Quantum bond vibrations in a C₂₀H₁₄ skeleton with two six-membered rings and two seven-membered rings

In a Su–Schrieffer–Heeger model without Coulomb terms, 20 π electrons in all, each of spin ½, move on 20 carbon atoms, bonded along 1–2–3–4–5–6–7–8–9–10–11–1, 3–8, 6–16–17–18–19–20–15–16, 7–12–13–14–15. The one-electron matrix h has −t on each of the 23 bonds, and each t is the coordinate of its own untruncated oscillator, with the potential (t − 1)²/κ and the quantum ω. In units of an unstrained bond's hopping, κ = 0.4 and ω = 0.05. Enclose the ground energy E, counted from the free oscillators' zero-point energy.

Bounds are rounded outwards (lower ones down, upper ones up), and both terms of a bond's energy are rounded so as to lower it. The tables' gaps come from the printed numbers.

At t = 1, det(x + h) = x²⁰ − 23x¹⁸ + 221x¹⁶ − 1161x¹⁴ − 4x¹³ + 3663x¹² + 52x¹¹ − 7169x¹⁰ − 260x⁹ + 8662x⁸ + 638x⁷ − 6196x⁶ − 806x⁵ + 2362x⁴ + 494x³ − 354x² − 114x − 7. The occupied Hückel levels are −2.479, −2.174, −1.764, −1.631, −1.427, −1.336, −1.112, −0.905, −0.782, 0.086, which give −27.048. A Lewis structure that doubles 1–11, 2–3, 4–5, 6–16, 7–8, 9–10, 12–13, 14–15, 17–18, 19–20, at t = 1.4, gives E ≤ −10·2.4 = −24.

At any geometry the electrons' energy is at least −tr|X|, with X = h − μ, and tr|X| ≤ tr(A + XA⁻¹X)/2 for every matrix A > 0. That is quadratic in the t's, so H lies above a set of softened harmonic oscillators. For μ = 0 and a diagonal A, each atom adds −A/2. A bond gains −ct², with c the mean of 1/A on its two atoms, and its ground energy is −c/(1 − κc) + (ω/2)(√(1 − κc) − 1).
A = 1.9, as in McClelland's bound, gives E ≥ −20·0.95 − 23(0.6667 + 0.0028) = −34.3985. Better, take A = 1.8 on the 14 atoms with two bonds and 2.2 on the six atoms with three bonds:
ten bonds of type 2–2: c = 5/9, 1 − κc = 7/9, energy −0.7143 − 0.003
eight bonds of type 2–3: c = 50/99, 1 − κc = 79/99, energy −0.633 − 0.0027
five bonds of type 3–3: c = 5/11, 1 − κc = 9/11, energy −0.5556 − 0.0024
So E ≥ −(14·1.8 + 6·2.2)/2 − 10·0.7173 − 8·0.6357 − 5·0.558 = −34.2486.

From above, relaxing the bonds to t = 1 + κp, with p the bond order, moves the levels to −3.02, −2.68, −2.20, −2.04, −1.77, −1.64, −1.38, −1.13, −0.99, 0.05, at an elastic cost of 3.299. From the unrounded levels, that determinant gives E ≤ −30.327, and mixing in states with one phonon and one electron–hole pair gives E ≤ −30.355 (40 ms). The unrounded levels' HOMO–LUMO gap goes from 0.173 to 0.328. The tables give upper minus lower bound relative to the upper bound's gain over Hückel, here 3.307. The choice A = |X|, with μ at the Fermi level, makes the inequality exact at one geometry. At the relaxed one its diagonal is 1.62, 1.52, 1.91, 1.58, 1.61, 1.86, 1.90, 1.87, 1.52, 1.62, 1.55, 1.49, 1.65, 1.50, 1.94, 1.90, 1.64, 1.66, 1.67, 1.61. The first two rows are worked above, and each later bound is a separate certificate with a full matrix A.
A | E ≥ | gap
a number | −34.3985 | 122%
by number of bonds | −34.2486 | 118%
|X| with every t ≈ 1.24 | no bound: the oscillators are unstable | undefined
|X| at the relaxed geometry | −30.501 | 4.4%
optimized (50 ms) | −30.487 | 4.0%

At the relaxed geometry the comparison potential touches the true one and is convex, so for classical nuclei that geometry is the global minimum (to 10⁻⁶ in energy). The optimized A leaves frequencies of 0.46 to 0.90 times ω. Against the determinant it loses 0.160, 6.4% of that in the potential's minimum and 93.6% in zero-point energy, while the phonon admixture gains 0.028. Uncertified:
bonds | Hückel p | relaxed t | mean t in the lower bound
1–2 | 0.73 | 1.31 | 1.30
1–11 | 0.56 | 1.21 | 1.22
2–3 | 0.49 | 1.18 | 1.19
3–4, 8–9 | 0.63 | 1.27 | 1.25
3–8 | 0.47 | 1.18 | 1.19
4–5 | 0.61 | 1.23 | 1.25
5–6 | 0.66 | 1.28 | 1.27
6–7 | 0.51 | 1.19 | 1.20
6–16 | 0.36 | 1.14 | 1.14
7–8 | 0.46 | 1.17 | 1.19
7–12 | 0.61 | 1.26 | 1.24
9–10 | 0.60 | 1.22 | 1.24
10–11 | 0.69 | 1.29 | 1.27
12–13 | 0.58 | 1.21 | 1.23
13–14 | 0.73 | 1.31 | 1.29
14–15 | 0.44 | 1.16 | 1.17
15–16 | 0.55 | 1.22 | 1.22
15–20 | 0.62 | 1.25 | 1.24
16–17 | 0.65 | 1.26 | 1.26
17–18 | 0.64 | 1.26 | 1.26
18–19 | 0.67 | 1.27 | 1.26
19–20 | 0.65 | 1.26 | 1.27

one change | range of relaxed t | E ≥, relaxed A | E ≥, optimized A | E ≤ | gap
ω = 0.03 | as above | −30.432 | −30.426 | −30.344 | 2.5%
ω = 0.3 | as above | −31.366 | −31.120 | −30.470 | 19%
ω = 0.5 | as above | −32.058 | −31.549 | −30.543 | 29%
ω = 1 | as above | −33.789 | −32.501 | −30.685 | 50%
κ = 0.1 | 1.04 to 1.07 | −27.915 | −27.913 | −27.872 | 5.0%
κ = 0.2 | 1.07 to 1.15 | −28.779 | −28.773 | −28.698 | 4.5%
κ = 0.3 | 1.10 to 1.23 | −29.640 | −29.631 | −29.526 | 4.2%
κ = 1.2 | 1.38 to 2.03 | unstable | −37.425 | −37.096 | 3.3%
κ = 1.5 | 1.45 to 2.33 | unstable | −40.090 | −39.693 | 3.1%